Three-index conditions on a few orbitals: quintet TaCl at 3.3 Å, (10e, 9o)

The bond is stretched from 2.31 to 3.3 Å. H is the Coulomb Hamiltonian of 10 electrons in the 9 natural orbitals of a ⁵B₁ CASSCF/def2-SVP (core potential on Ta) solution, with 10 inner orbitals (6 a₁, 2 b₁, 2 b₂) kept full. This finite model is defined by its integrals in double precision, and its lower bounds say nothing about the continuum.

Orbitals (C2v labels; main atomic weights; outer means beyond the valence shells):
1 (b₂), 2 (b₁): Cl 3pπ
3 (a₁): σ on Cl; Cl 3p 81%, Cl 3s 11%
4 (a₁): on Ta; Ta 6s 73%, Ta 5d 16%
5 (b₂): Ta 5dπ
6 (a₁): on Ta; Ta 5d 84%, Ta 6s 15%
7 (a₂): Ta 5dδ
8 (a₁): outer Cl d
9 (b₁): outer Cl dπ

The determinant Φ with occupations |222111100⟩ and unpaired spins up lies at −515.6580 hartree. E is H's lowest quintet eigenvalue, in millihartree (mEh) from there, and −E will be called the correlation energy. On which orbitals must T1 and T2′ be imposed to mend the DQG lower bound?

Energy bounds are rounded outwards (lower ones down, upper ones up). The gaps and percentages that follow come from the printed numbers.

⟨H⟩ is linear in the one- and two-electron density matrices (the moments), so its minimum under conditions that every state obeys is a lower bound, here certified in interval arithmetic. The minimizing moments are called the optimum. With annihilators a, occupations n = a†a and their total N, ⟨B†B⟩ ≥ 0 for any linear combination B of monomials aa (D), a†a† (Q) or a†a (G). For aaa (T1) or a†aa (T2), the three-electron terms cancel in ⟨B†B + BB†⟩ ≥ 0. T2′ is ⟨B†B + CC†⟩ ≥ 0, where C is of type a†aa and B adds single annihilators to it. With S_z = S = 2, the sum rules are ⟨X(N↑ − 7)⟩ = ⟨X(N↓ − 3)⟩ = ⟨XS₊⟩ = 0 for X = 1 or a†a.

Full CI (670 ⁵B₁ functions) gives a state Ψ with the leading weights |222111100⟩ 0.989, |211111111⟩ 0.0042, |220111120⟩ 0.0026, |202111102⟩ 0.0015, |220111102⟩ 0.0012, |202111120⟩ 0.00066 and occupations 2.000, 1.991, 1.987, 1.000, 1.000, 1.000, 1.000, 0.012, 0.010. Ψ proves E ≤ −24.5031 and is numerically exact, so a lower bound's gap to that is its own slack. DQG gives E ≥ −25.177 in 3.4 s, a gap of 0.6739 mEh, or 2.8% of the correlation energy.

Restricted to k orbitals, T1 and T2′ are matrices with one row for each operator, or C(2k,3) + 2k C(2k,2) + 2k rows. The DQG optimum, with (uncertified) occupations 1.999, 1.990, 1.986, 1.001, 1.000, 1.000, 1.000, 0.012, 0.011, violates them by over 10⁻⁵ on 5 of the 36 pairs, 39 of the 84 triples and 101 of the 126 quadruples of orbitals. An eigenvalue is the least value of a condition's mean square over B with coefficients of norm 1. Each line below adds the conditions on one of the most violated sets to DQG, or on all sets of a size at once, as separate matrices.
orbitals | rows | lowest eigenvalue | E ≥ | DQG gap closed
{8,9} | 32 | −0.00033 | −25.177 | 0%
{1,4} | 32 | −0.00006 | −25.175 | 0.3%
{2,3,9} | 116 | −0.00084 | −25.130 | 7.0%
{2,8,9} | 116 | −0.00078 | −25.139 | 5.6%
{4,8,9} | 116 | −0.00056 | −25.177 | 0%
{2,3,8,9} | 288 | −0.0023 | −24.773 | 60%
{2,3,4,9} | 288 | −0.0011 | −25.061 | 17%
{2,4,8,9} | 288 | −0.0010 | −25.112 | 9.6%
{3,4,8,9} | 288 | −0.0010 | −25.092 | 13%
all pairs | 1152 | – | −25.172 | 0.7%

Now grow the best of those quadruples, 2 [Cl 3pπ], 3 [σ on Cl], 8 [outer Cl d] and 9 [outer Cl dπ], by adding each time the orbital that exposes the lowest eigenvalue. The DQG optimum violates T1 on the set. Take B₁ = a₈↑a₃↓a₂↑ and B₂ = a₉↑a₂↓a₂↑ (braces are anticommutators).
rounded mean of | Ψ | DQG
{B₁†, B₁} = n₂↑n₃↓n₈↑ + (1−n₂↑)(1−n₃↓)(1−n₈↑) = 1 − n₂↑ − n₃↓ − n₈↑ + n₂↑n₃↓ + n₂↑n₈↑ + n₃↓n₈↑ | 0.0016 | 0.0014
{B₂†, B₂} = n₂↑n₂↓n₉↑ + (1−n₂↑)(1−n₂↓)(1−n₉↑) | 0.0020 | 0.0009
{B₁†, B₂} = [n₂↑ + (1−n₂↑)]a†₃↓a†₈↑a₉↑a₂↓ = a†₃↓a†₈↑a₉↑a₂↓ | −0.0016 | −0.0020
In the last column the cross term's size exceeds the Cauchy–Schwarz limit √(0.0014×0.0009) = 0.0011. For B = B₁ + B₂, ⟨B†B + BB†⟩ = 0.0014 + 0.0009 − 2×0.0020 = −0.0017, against 0.0004 in Ψ.
The DQG optimum violates T2′ on the set. Take B₁ = a†₉↑a₉↓a₃↓ and B₂ = a†₈↑a₉↓a₂↓.
rounded mean of | Ψ | DQG
{B₁†, B₁} = n₃↓(1−n₉↑)n₉↓ + (1−n₃↓)n₉↑(1−n₉↓) = n₉↑ − n₃↓n₉↑ + n₃↓n₉↓ − n₉↑n₉↓ | 0.0015 | 0.0012
{B₂†, B₂} = n₂↓(1−n₈↑)n₉↓ + (1−n₂↓)n₈↑(1−n₉↓) | 0.0020 | 0.0009
{B₁†, B₂} = −[n₉↓ + (1−n₉↓)]a†₃↓a†₈↑a₉↑a₂↓ = −a†₃↓a†₈↑a₉↑a₂↓ | 0.0016 | 0.0020
In the last column the cross term's size exceeds the Cauchy–Schwarz limit √(0.0012×0.0009) = 0.0010. For B = B₁ − B₂, ⟨B†B + BB†⟩ = 0.0012 + 0.0009 − 2×0.0020 = −0.0019, against 0.0003 in Ψ. With 288 rows on {2,3,8,9} (3.8 s), E ≥ −24.773: 60% of the DQG gap is closed.

Adding orbital 1, 4, 5, 6 or 7 would expose an eigenvalue of −0.00007, −0.00033, −0.00007, −0.00005 or −0.00001, so 4 [on Ta] is next. The previous optimum violates T1 on the enlarged set. Take B₁ = a₉↓a₄↓a₃↓ and B₂ = a₉↓a₈↓a₃↓.
rounded mean of | Ψ | optimum
{B₁†, B₁} = n₃↓n₄↓n₉↓ + (1−n₃↓)(1−n₄↓)(1−n₉↓) = 1 − n₃↓ − n₄↓ − n₉↓ + n₃↓n₄↓ + n₃↓n₉↓ + n₄↓n₉↓ | 0.00340 | 0.00332
{B₂†, B₂} = n₃↓n₈↓n₉↓ + (1−n₃↓)(1−n₈↓)(1−n₉↓) | 0.00066 | 0.00066
{B₁†, B₂} = [n₃↓n₉↓ − (1−n₃↓)(1−n₉↓)]a†₄↓a₈↓ = −(1 − n₃↓ − n₉↓)a†₄↓a₈↓ | −0.00145 | −0.00160
In the last column the cross term's size exceeds the Cauchy–Schwarz limit √(0.00332×0.00066) = 0.00148. For B = B₁ + 2B₂, ⟨B†B + BB†⟩ = 0.00332 + 4×0.00066 − 4×0.00160 = −0.00044, against 0.00024 in Ψ.
The previous optimum violates T2′ on the enlarged set. Take B₁ = a†₄↑a₈↓a₄↓, B₂ = a†₃↑a₈↓a₄↓, B₃ = a†₉↑a₈↓a₂↓ and B₄ = a†₈↑a₈↓a₃↓.
rounded mean of | Ψ | optimum
{B₁†, B₁} = (1−n₄↑)n₄↓n₈↓ + n₄↑(1−n₄↓)(1−n₈↓) = n₄↑ − n₄↑n₄↓ − n₄↑n₈↓ + n₄↓n₈↓ | 0.99348 | 0.99333
{B₂†, B₂} = (1−n₃↑)n₄↓n₈↓ + n₃↑(1−n₄↓)(1−n₈↓) | 0.99038 | 0.99029
{B₃†, B₃} = n₂↓n₈↓(1−n₉↑) + (1−n₂↓)(1−n₈↓)n₉↑ | 0.00429 | 0.00429
{B₄†, B₄} = n₃↓(1−n₈↑)n₈↓ + (1−n₃↓)n₈↑(1−n₈↓) | 0.00072 | 0.00071
{B₁†, B₂} = −[n₄↓n₈↓ − (1−n₄↓)(1−n₈↓)]a†₃↑a₄↑ = (1 − n₄↓ − n₈↓)a†₃↑a₄↑ | 0.00067 | 0.00068
{B₁†, B₃} = −[n₈↓ + (1−n₈↓)]a†₄↓a†₉↑a₄↑a₂↓ = −a†₄↓a†₉↑a₄↑a₂↓ | 0.00044 | 0.00299
{B₁†, B₄} = −[n₈↓ + (1−n₈↓)]a†₄↓a†₈↑a₄↑a₃↓ = −a†₄↓a†₈↑a₄↑a₃↓ | −0.00797 | −0.01216
{B₂†, B₃} = −[n₈↓ + (1−n₈↓)]a†₄↓a†₉↑a₃↑a₂↓ = −a†₄↓a†₉↑a₃↑a₂↓ | 0.00181 | 0.00527
{B₂†, B₄} = [n₈↓ + (1−n₈↓)]a†₄↓a†₈↑a₃↓a₃↑ = a†₄↓a†₈↑a₃↓a₃↑ | 0.02020 | 0.02139
{B₃†, B₄} = −[n₈↓ + (1−n₈↓)]a†₂↓a†₈↑a₉↑a₃↓ = −a†₂↓a†₈↑a₉↑a₃↓ | −0.00095 | −0.00101
For B = B₁ − B₂ + 13B₃ + 53B₄, the last column gives ⟨B†B + BB†⟩ = 0.99333 + 0.99029 + 169×0.00429 + 2809×0.00071 − 2×0.00068 + 26×0.00299 − 106×0.01216 − 26×0.00527 − 106×0.02139 − 1378×0.00101 = −0.30570, against 0.39927 in Ψ. With 580 rows on {2,3,4,8,9} (4.0 s), E ≥ −24.6384: 80% of the DQG gap is closed.

Adding orbital 1, 5, 6 or 7 would expose an eigenvalue of −0.00005, −0.00002, −0.00005 or about 0, so 1 [Cl 3pπ] is next. The previous optimum violates T2′ on the enlarged set. Take B₁ = a†₁↑a₉↑a₈↑, B₂ = a†₃↓a₂↑a₁↓, B₃ = a†₂↓a₃↑a₁↓ and B₄ = a†₁↑a₃↑a₂↑, with {B₁†, B₂} = {B₁†, B₃} = 0.
rounded mean of | Ψ | optimum
{B₁†, B₁} = (1−n₁↑)n₈↑n₉↑ + n₁↑(1−n₈↑)(1−n₉↑) = n₁↑ − n₁↑n₈↑ − n₁↑n₉↑ + n₈↑n₉↑ | 0.990069 | 0.989949
{B₂†, B₂} = n₁↓n₂↑(1−n₃↓) + (1−n₁↓)(1−n₂↑)n₃↓ | 0.005925 | 0.005991
{B₃†, B₃} = n₁↓(1−n₂↓)n₃↑ + (1−n₁↓)n₂↓(1−n₃↑) | 0.003673 | 0.003733
{B₄†, B₄} = (1−n₁↑)n₂↑n₃↑ + n₁↑(1−n₂↑)(1−n₃↑) | 0.001434 | 0.001425
{B₁†, B₄} = [(1−n₁↑) + n₁↑]a†₈↑a†₉↑a₃↑a₂↑ = a†₈↑a†₉↑a₃↑a₂↑ | 0.036449 | 0.036736
{B₂†, B₃} = −[n₁↓ + (1−n₁↓)]a†₂↑a†₂↓a₃↓a₃↑ = −a†₂↑a†₂↓a₃↓a₃↑ | −0.002735 | −0.002752
{B₂†, B₄} = −[n₂↑ + (1−n₂↑)]a†₁↑a†₁↓a₃↓a₃↑ = −a†₁↑a†₁↓a₃↓a₃↑ | −0.000540 | −0.000607
{B₃†, B₄} = [n₃↑ + (1−n₃↑)]a†₁↑a†₁↓a₂↓a₂↑ = a†₁↑a†₁↓a₂↓a₂↑ | 0.000363 | 0.000404
For B = B₁ − 2B₂ + B₃ − 27B₄, the last column gives ⟨B†B + BB†⟩ = 0.989949 + 4×0.005991 + 0.003733 + 729×0.001425 − 54×0.036736 + 4×0.002752 − 108×0.000607 − 54×0.000404 = −0.003637, against 0.027600 in Ψ. With 1,024 rows on {1,2,3,4,8,9} (4.9 s), E ≥ −24.5914: 87% of the DQG gap is closed.

Adding orbital 5, 6 or 7 would expose an eigenvalue of −0.00005, −0.00003 or about 0, so 5 [Ta 5dπ] is next. With 1,652 rows on {1,2,3,4,5,8,9} (7.6 s), E ≥ −24.5230: 97% of the DQG gap is closed.

Adding orbital 6 or 7 would expose an eigenvalue of −0.00003 or about 0, so 6 [on Ta] is next. With 2,496 rows on {1,2,3,4,5,6,8,9} (16 s), E ≥ −24.5120: 99% of the DQG gap is closed.

Orbital 7 exposes no eigenvalue below −10⁻⁵. With 3,588 rows on {1,2,3,4,5,6,7,8,9} (34 s), E ≥ −24.5075: 99.3% of the DQG gap is closed, and 0.0044 mEh (0.018% of the correlation energy) is left.

So 4 of the 9 orbitals, with 8.0% of the rows, bring 60% of what all 9 gain.